How much frustration a ferromagnet on a bond-depleted body-centred cubic lattice survives, J = (−1, J₂, −0.5)

Spins 1/2 sit on an infinite body-centred cubic lattice with 1/4 of its bonds removed. Its 3D cell has four sites (A, B1 to B3), and B1(−1,1,0) is B1 shifted by (−1,1,0) cells. Each cell's twelve bonds form three symmetry classes:
class 1, J₁ = −1: A–B1, A–B1(−1,1,0), A–B2, A–B2(1,0,1), A–B3(0,1,0), A–B3(0,0,1) (making separate nets)
class 2, J₂ > 0: B1–B2(1,0,0), B1–B3, B2–B3 (making chains)
class 3, J₃ = −0.5: B1–B1(1,0,0), B2–B2(1,0,0), B3–B3(1,0,0) (making chains)
H = Σ J Sᵢ·Sⱼ counts each bond once, with ħ = 1. Bound J₂*, the largest J₂ at which the fully polarized state is a ground state.

Bounds, including the single magnon's threshold, are rounded outwards (lower ones down, upper ones up), and a tiny safety margin can shift even round values. Gaps and percentages come from the printed bounds, but the figure after “at least” is the exact difference, rounded down.

Let p₁, p₂, p₃ average the singlet projector Π = 1/4 − S·S by class. A cell's energy exceeds the polarized state's by 6p₁ − 3J₂p₂ + 1.5 p₃. Three spins obey aΠ₁₂ + bΠ₂₃ ≥ Π₁₃/(1/a + 1/b) for a, b > 0, like conductances in series. The path B1–B1(1,0,0)–A(1,0,0)–B2(1,0,0) spans a class-2 bond. Sharing each ferromagnetic coupling among that path's symmetry copies gives 1 to each of its two class-1 bonds and 1/2 to its one class-3 bond. So J₂* ≥ 1/(2 × 1 + 2) = 1/4.

To test a magnon, tilt the spins by small angles proportional to u = 1, 1, 1, −1 on A, B1, B2, B3, changing sign with each step along the first, second or third axis. A bond's Π is then proportional to (Δu)², and by class Σ(Δu)² is 0, 3 × 2² = 12 and 3 × 2² = 12. So J₂* ≤ (0.5 × 12)/12 = 1/2 = 0.5.

Each of these optimized states lies below the polarized one for J₂ over its entry, by interval arithmetic.
state | J₂* ≤
one magnon, with Bloch phases (56°, 138°, −139°) per cell | 0.376
20 unentangled spins, repeated by (2,0,1) (2,−1,0) (1,1,−1), with p₂ = 0.45 | 0.403
one 16-site and one 4-site cluster, repeated by (2,0,1) (2,−1,0) (1,1,−1), with p₂ = 0.51 | 0.374
one 16-site and one 4-site cluster joined by four 4-site and one 3-site gate, repeated by (2,0,1) (2,−1,0) (1,1,−1), with p₂ = 0.53 | 0.366
A search for compact bound states of two, three or four magnons found none that beats one magnon.

Spread the coefficients of 6p₁ − 3J₂p₂ + 1.5 p₃ over a cluster to make an operator W, perhaps with added terms whose weights cancel over equivalent places. If W ≥ 0, then summing its symmetry copies shows that no state lies below the polarized one, so J₂* ≥ J₂. Here are six of 50 clusters tried with tuned weights, each the best trade-off of bound and simplicity in its size range, except V, picked as a weaker contrast:
I, a square with two of its twelve neighbours: B1, B3, B2, B1(−1,0,0), A, A(0,−1,0)
II, B1 with four of its six neighbours and three further sites: B1, B3, B2(1,0,0), A(0,0,−1), A, A(1,−1,0), B2, B3(1,0,0)
III, a square with seven of its 14 neighbours: A, B1, B1(−1,0,0), B2, B2(1,0,0), B3, B3(−1,0,0), B2(−1,0,0), A(−1,0,0), A(0,−1,0), A(−1,0,−1)
IV, a square with nine of its 14 neighbours: A, B1, B1(−1,0,0), B2, B2(1,0,0), B3, B3(−1,0,0), B2(−1,0,0), A(−1,0,0), A(0,−1,0), A(−1,0,−1), B1(−2,0,0), A(1,−1,0)
V, A with its six neighbours and six further sites: A, B1, B2, B3(0,1,0), B3(0,0,1), B1(−1,1,0), B2(1,0,1), B1(−1,0,0), B1(0,1,0), B2(1,0,0), B2(0,0,1), B3(−1,1,0), B3(1,0,1)
VI, a square with ten of its 14 neighbours: A, B1, B1(−1,0,0), B2, B2(1,0,0), B3, B3(−1,0,0), B2(−1,0,0), A(−1,0,0), A(0,−1,0), A(−1,0,−1), B1(−2,0,0), B3(0,1,0), A(1,−1,0)
The table has the best J₂ at which a search by Newton's method certified each, to 0.001, with the number of free weights in brackets.
cluster | sites | equal weights | tuned weights | added pair terms | added four-site terms | gap relative to 0.366 | seconds
I | 6 | 0.170 | 0.257 (2) | none free | 0.257 (3) | 30% | 0.3
II | 8 | 0.287 | 0.295 (3) | 0.295 (6) | 0.296 (24) | 19% | 0.8
III | 11 | 0.283 | 0.308 (15) | 0.310 (40) | not run | 15% | 14
IV | 13 | 0.274 | 0.310 (18) | 0.315 (58) | not run | 14% | 41
V | 13 | 0.249 | none free | 0.249 (1) | not run | 32% | 2
VI | 14 | 0.260 | 0.310 (19) | 0.316 (60) | not run | 14% | 66

At J₂ = 0.29, number the sites of II from 1 to 8 and share out these weights evenly:
Π, class 1, total 6: 2.1 over 1–5, 1–6; 2 over 2–4, 3–4; 1.9 over 5–7, 6–8
Π, class 2, total −0.87: −0.5 over 1–2, 1–3; −0.37 over 2–7, 3–8
Π, class 3, total 1.5: 1.5 over 2–8, 3–7
Interval Cholesky factorization proves W ≥ 0.0078 outside the polarized multiplet, where it vanishes, so J₂* ≥ 0.29. The table's 0.295 comes from a separate certificate at that J₂, with the weights tuned to seven decimals.

The best lower bound is the table's entry for VI with added pair terms, whose certificate isn't printed. So 0.316 ≤ J₂* ≤ 0.366. Cluster VI closes 57% of the distance from 0.25 to 0.366. The softest single magnon found would put the threshold at 0.376, which the state of one 16-site and one 4-site cluster joined by four 4-site and one 3-site gate proves too high by at least 0.009.